The ground-state spin of Cr₇Gd₃ as a polyhedron of 12 triangles and 1 hexagon

Sites 1, 2, 4, 5, 7, 9, 10 are Cr³⁺ (s = 3/2); sites 3, 6, 8 are Gd³⁺ (s = 7/2). H = Σ J Sᵢ·Sⱼ over 21 bonds (model values, cm⁻¹):
J = 6 on 2–9, 5–9, 9–10
J = 4 on 1–2, 4–5, 7–10
J = 1 on 1–3, 1–8, 2–3, 2–8, 3–4, 3–5, 3–9, 4–6, 5–6, 6–7, 6–9, 6–10, 7–8, 8–9, 8–10
Without diagonalizing, which total spin from 0 to 21 has the least energy E(S)? M is the total Sᶻ.

Bounds are rounded outwards (lower ones down, upper ones up). Differences and the percentage come from the printed bounds.

Lieb–Mattis fails on the loop 1–2–3–1, with its 3 antiferromagnetic bonds. A best collinear state turns 2, 3, 5, 6, 8, 10 down and frustrates 2–3, 2–8, 3–5, 5–6, 6–10, 8–10, for an energy −146.25 + 2×31.5 = −83.25 and |M| = 9.

S(A) sums the spins on the sites A, and a ⊗ b → c gives the sizes of two spins and of their sum. In a coupled state Sᵢ acts as gᵢS(A) (projection theorem), with g = 1 at first. Joining A to B adds the energy K times the product S(A)·S(B), where K = Σ J gᵢgⱼ over the bonds between them:
  Align S(1,4,7,9) to 6: g = 1/4.
  Align S(2,5,10) to 9/2: g = 1/3.
  Align S(3,6,8) to 21/2: g = 1/3.
  S(1,4,7,9) with S(2,5,10), 6 ⊗ 9/2 → 5/2: product (8.75 − 42 − 24.75)/2 = −29, K = 3×4×(1/4)×(1/3) + 3×6×(1/4)×(1/3) = 2.5, energy −72.5; g scales by (42 − 29)/8.75 = 52/35 and −17/35.
  S(1,2,4,5,7,9,10) with S(3,6,8), 5/2 ⊗ 21/2 → 8: product (72 − 8.75 − 120.75)/2 = −28.75, K = 9×1×(1/3)×(13/35) + 6×1×(−17/105)×(1/3) = 83/105, energy −1909/84.
So min E ≤ −72.5 − 1909/84 = −7999/84, with S = 8. A matrix-product state certifies E(7) ≤ −101.6. Any sector with a lower bound above that is out.

Split H − 10.2M into solvable pieces, whose minima add up to a lower bound. M′ is a piece's own M:
  2.4 S₁·S₂ − 2.6M′ is least at 3/2 ⊗ 3/2 → 1: 2.4×(−2.75) − 2.6×1 = −9.2; likewise S₄·S₅ and S₇·S₁₀
  0.2 S₃·S₉ − 0.6M′ is least at 7/2 ⊗ 3/2 → 2: 0.2×(−6.75) − 0.6×2 = −2.55; likewise S₆·S₉ and S₈·S₉
  0.1 S₃·S(1,9) − 0.4M′ is least at 7/2 ⊗ 3 → 7/2: 0.1×(−6) − 0.4×(7/2) = −2; likewise S₃·S(4,9), S₆·S(4,9), S₆·S(7,9), S₈·S(1,9) and S₈·S(7,9)
  5.6 S₉·S(2,5,10) is least at 3/2 ⊗ 9/2 → 3: 5.6×(−8.25) = −46.2
  0.4 S(1,2,3)² − 3.1M′ is least at spin 7/2: 0.4×15.75 − 3.1×(7/2) = −4.55; likewise S(1,2,8)², S(3,4,5)², S(4,5,6)², S(6,7,10)² and S(7,8,10)²
  0.1 S(2,3,9)² − 0.7M′ is least at spin 5/2: 0.1×8.75 − 0.7×(5/2) = −0.875; likewise S(2,8,9)², S(3,5,9)², S(5,6,9)², S(6,9,10)² and S(8,9,10)²
  0.1 S(1,9)·S(3,8) − 0.6M′ is least at 3 ⊗ 7 → 5: 0.1×(−19) − 0.6×5 = −4.9; likewise S(3,6)·S(4,9) and S(6,8)·S(7,9)
Bonds in several pieces get their full J: 2.4 + 2×0.8 = 4 on 1–2; 0.8 + 2×0.1 = 1 on 1–3; 0.8 + 0.2 = 1 on 2–3; 5.6 + 2×0.2 = 6 on 2–9; 3×0.2 + 4×0.1 = 1 on 3–9 (and bonds equivalent by symmetry). The pieces' fields total 2×3.1 + 2.6 + 0.6 + 2×0.4 = 10.2 on 1, 4, 7; 2×3.1 + 2.6 + 2×0.7 = 10.2 on 2, 5, 10; 2×3.1 + 2×0.7 + 3×0.6 + 2×0.4 = 10.2 on 3, 6, 8; 6×0.7 + 6×0.6 + 6×0.4 = 10.2 on 9. Subtract the squares' s(s+1) terms, 69.75. The sum is −3×9.2 − 3×2.55 − 6×2 − 46.2 − 6×4.55 − 6×0.875 − 3×4.9 − 69.75 = −210.45, so at M = S, E(S) ≥ −210.45 + 10.2S. That reaches −101.6 at S ≈ 10.67, and excludes S ≥ 11.

A moment bound minimizes ⟨H⟩ requiring only ⟨O†O⟩ ≥ 0 for spin polynomials O of a given degree (at degree 3, scalars and vectors on connected sites), and that S² acts as S(S+1) in the moments used. Optimality adds two facts about a sector's lowest state: ⟨[H, Sᵢ·Sⱼ×Sₖ]⟩ = 0, and ⟨[O, [H, O]]⟩ ≥ 0 for O = Σ c Sᵢ·Sⱼ. Certified bounds on E(S) (costs are for S = 7), with a dash where one wasn't run:
S | multiplets | degree 1 (12 moments, <0.1 s) ≥ | degree 2 (216, 0.1 s) ≥ | + optimality (216, 0.4 s) ≥ | + degree 3 (1687, 5 s) ≥ | trial ≤
0 | 11,992 | −120.68 | −92.60 | – | – | –
1 | 34,776 | −123.05 | −93.61 | – | – | –
2 | 54,138 | −124.75 | −94.71 | – | – | –
3 | 68,362 | −126.56 | −95.95 | – | – | –
4 | 76,482 | −128.90 | −97.53 | – | – | –
5 | 78,386 | −131.73 | −99.50 | – | – | –
6 | 74,760 | −134.92 | −101.78 | −101.52 | −100.33 | −100.07
7 | 66,888 | −136.92 | −103.14 | −102.86 | −101.79 | −101.60
8 | 56,360 | −137.36 | −102.74 | −102.50 | −101.66 | −101.52
9 | 44,776 | −136.44 | −100.55 | – | – | –
10 | 33,507 | −131.31 | −92.74 | – | – | –
The spins not listed are already excluded.

Degree 1 removes none; degree 2 removes S = 0 to 5, 9 and 10; optimality removes S = 6; degree 3 removes none. E(7) is enclosed to 0.19 cm⁻¹ (0.19% of 101.6). The bounds don't decide between S = 7 and 8. The trial energy for S = 8 is 0.08 cm⁻¹ above that for 7, and E(8) is enclosed to 0.14. The collinear 9 is ruled out.

Uncertified mean ⟨Sᶻᵢ⟩ at M = S = 7 in the last relaxation (trial state in brackets): −1.01 (−1.01) on {1,4,7}, 0.21 (0.21) on {2,5,10}, 3.33 (3.33) on {3,6,8}, −0.58 (−0.58) on {9}. Over all sites they add up to M, apart from rounding.